Weighted clusters for the mixed-spin (1/2, 1) Heisenberg model on a bond-depleted square-octagon lattice, J = (0.4, 1, 1, 0.5)

Spins 1/2 (A, B and C sites) and 1 (D sites) sit on an infinite square-octagon lattice with 1/12 of its bonds removed. Its 2D cell has eight sites (A1, A2, B1, B2, C1, C2, D1, D2), and B2(−1,0) is B2 shifted by (−1,0) cells. Each cell's eleven bonds form four symmetry classes:
class 1, J₁ = 0.4: A1–B1, A1–B2, A2–B1, A2–B2 (making squares)
class 2, J₂ = 1: C1–D1, C1–D2, C2–D1, C2–D2 (making squares)
class 3, J₃ = 1: B1–B2(−1,0) (making dimers)
class 4, J₄ = 0.5: A1–C1, A2–C2(0,1) (making dimers)
H = Σ J Sᵢ·Sⱼ counts each bond once, with ħ = 1. Bound the ground-state energy per site, e.

Bounds are rounded outwards (lower ones down, upper ones up). Gaps and percentages come from the printed numbers.

Let c₁, c₂, c₃, c₄ be the means of ⟨S·S⟩ over each class. Then e = 0.2 c₁ + 0.5 c₂ + 0.125 c₃ + 0.125 c₄. Adding angular momenta shows c₁ + c₃ ≥ −1 on a two-arm star (B1, A1, B2(−1,0)), 2c₂ ≥ −3/2 on a two-arm star (C1, D1, D2), 2c₁ + c₃ ≥ −5/4 on a three-arm star (B1, A1, A2, B2(−1,0)) and 2c₂ + c₄ ≥ −7/4 on a three-arm star (C1, A1, D1, D2). Multiplying by 0.05, 0.125, 0.075 and 0.125 and summing gives e ≥ −0.5500.

Any state bounds e from above. These repeat a unit along the given cell vectors, perhaps with commuting or disjoint gates on top, so that interval arithmetic can evaluate them on the infinite lattice.
optimized unit | repeated by | e ≤
16 unentangled spins | (2,0) (0,1) | −0.3625 + 10⁻⁶
16 spins with 22 commuting gates exp(−iθSᶻSᶻ), one a bond, in local axes | (2,0) (0,1) | −0.4964
two 8-site clusters | (2,0) (0,1) | −0.5116
two 8-site clusters joined by two 4-site gates | (2,0) (0,1) | −0.5214

For Anderson's cluster bound, spread one cell's total couplings, 1.6 for c₁, 4 for c₂, 1 for c₃ and 1 for c₄, over the matching terms in a cluster, to make an operator W. Averaged over its symmetry copies, ⟨W⟩ = 8e in the ground state, so e ≥ λ/8 for its lowest eigenvalue λ. The weights can be tuned, and other terms added with weights that cancel over equivalent places, since neither changes that average. These are six of 41 clusters tried with tuned weights, each the best trade-off of bound and simplicity in its size range, except V, picked as a weaker contrast:
I, a class-1 bond with its four neighbours and one further site: A1, B1, A2, B2, B2(−1,0), C1, D1
II, A1 with its three neighbours and four further sites: A1, C1, B1, B2, B1(1,0), B2(−1,0), D1, D2
III, A1 with its three neighbours and six further sites: A1, C1, B1, B2, A2, D1, D2, C2, B1(1,0), B2(−1,0)
IV, A1 with its three neighbours and eight further sites: A1, C1, B1, B2, A2, D1, D2, C2, B1(1,0), B2(−1,0), A2(1,0), A2(−1,0)
V, D1 with its two neighbours and ten further sites: D1, C1, C2, A1, A2(0,−1), B1, B1(0,−1), B2, B2(0,−1), A2, A1(0,−1), B2(−1,0), B2(−1,−1)
VI, A1 with its three neighbours and ten further sites: A1, C1, B1, B2, A2, D1, D2, C2, B1(1,0), B2(−1,0), A1(1,0), A1(−1,0), A2(1,0), A2(−1,0)

The table has certified lower bounds on e, with the number of free weights in brackets. The gap is from a row's best bound to the best trial state's energy, relative to that energy's magnitude, 0.5214.
cluster | sites | bonds by class | equal weights | tuned weights | added pair terms | added four-site terms | gap | seconds
I | 7 | 4+1+1+1 | −0.6660 | −0.6500 (3) | −0.6487 (5) | −0.6486 (16) | 24% | 0.1
II | 8 | 2+2+2+1 | −0.5419 | none free | none free | none free | 3.9% | <0.1
III | 10 | 4+4+2+1 | −0.5338 | −0.5291 (2) | −0.5289 (3) | −0.5288 (11) | 1.4% | 0.2
IV | 12 | 6+4+2+1 | −0.5395 | −0.5288 (3) | −0.5283 (5) | not run | 1.3% | 0.6
V | 13 | 8+2+2+2 | −0.6592 | −0.6421 (3) | −0.6414 (10) | not run | 23% | 1
VI | 14 | 8+4+2+1 | −0.5336 | −0.5277 (4) | −0.5273 (13) | not run | 1.1% | 11
On VI, tuned weights close 48% of the gap from −0.5336 and added pair terms 3.3%. The 12 sites of IV beat the 13 of V by 0.1131.

Number the sites of III from 1 to 10. Each row's terms share its weight evenly.
for | terms | equal weight | mean in a ground state of that W | tuned weight
c₁ | 1–3, 1–4 | 0.8 | −0.289 | 0.9
c₁ | 3–5, 4–5 | 0.8 | −0.356 | 0.7
c₂ | 2–6, 2–7 | 2 | −0.708 | 3.7
c₂ | 6–8, 7–8 | 2 | −0.749 | 0.3
c₃ | 3–10, 4–9 | 1 | −0.540 | 1
c₄ | 1–2 | 1 | −0.300 | 1
Equal weights let c₂ be −0.749 on 6–8 but −0.708 on the equivalent 2–6. Tuning gives these two terms the weights 0.15 and 1.9, and both means become −0.738 in a mixture of the tuned W's lowest states. For total Sᶻ = 0, 1, 2, 3, 4, W's lowest levels are −4.2331, −4.2331, −4.2331, −3.8830, −3.1545, and no other sector goes below the least of them. With these rounded weights, interval Cholesky factorization proves W ≥ −4.2331, so e ≥ −0.5292. The table's −0.5291 comes from a separate certificate, with the weights tuned to seven decimals.

That optimum still tells apart operators that the lattice makes equivalent. Added terms equalize the set below.
added terms | mean beforehand | weight
S·S on 1–9, 1–10 | 0.221 | −0.56
S·S on 5–9, 5–10 | 0.225 | 0.56
The six earlier weights are now 0.9, 0.7, 3.67, 0.33, 1, 1. With this rounding, W ≥ −4.2308, so e ≥ −0.5289, a gain of 0.0003.

The best lower bound is the table's entry for VI with added pair terms, whose certificate isn't printed. So −0.5273 ≤ e ≤ −0.5214, which is 0.1589 to 0.1648 below the unentangled state's −0.3625. Quantum Monte Carlo on 1024 sites at temperature 1/120 (after a run at 1/20 came out above the upper bound) gives an uncertified −0.5230 ± 0.0001, 73% of the way from the lower bound to the upper.
uncertified mean | optimum of cluster VI | best trial state | difference × coefficient in e
c₁ | −0.3178 | −0.2858 | 0.0064
c₂ | −0.7383 | −0.7392 | −0.0005
c₃ | −0.5335 | −0.5487 | −0.0019
c₄ | −0.2228 | −0.2092 | 0.0017
The last column adds up to 0.0057, which differs from cluster VI's gap of 0.0059 owing to rounding.

Retuning cluster IV, without added terms, at other values of J₃ gives these bounds, beside its uncertified means:
J₃ | e ≥ | c₁ | c₂ | c₃ | c₄
0.25 | −0.4908 | −0.45 | −0.74 | −0.23 | −0.18
0.5 | −0.5001 | −0.41 | −0.74 | −0.36 | −0.20
0.75 | −0.5131 | −0.37 | −0.74 | −0.46 | −0.21
1.25 | −0.5465 | −0.29 | −0.74 | −0.59 | −0.23
1.5 | −0.5655 | −0.25 | −0.74 | −0.63 | −0.23
2 | −0.6064 | −0.20 | −0.74 | −0.67 | −0.24
Used as a trial state at another J₃, the original ground state has energy e + (0.125 c₃)(J₃ − 1), which can't be below that row's bound. Since e ≤ −0.5214, J₃ = 2 gives c₃ ≥ (−0.6064 + 0.5214)/0.125 ≥ −0.680 and J₃ = 0.5 gives c₃ ≤ (−0.5001 + 0.5214)/(−0.0625) ≤ −0.340.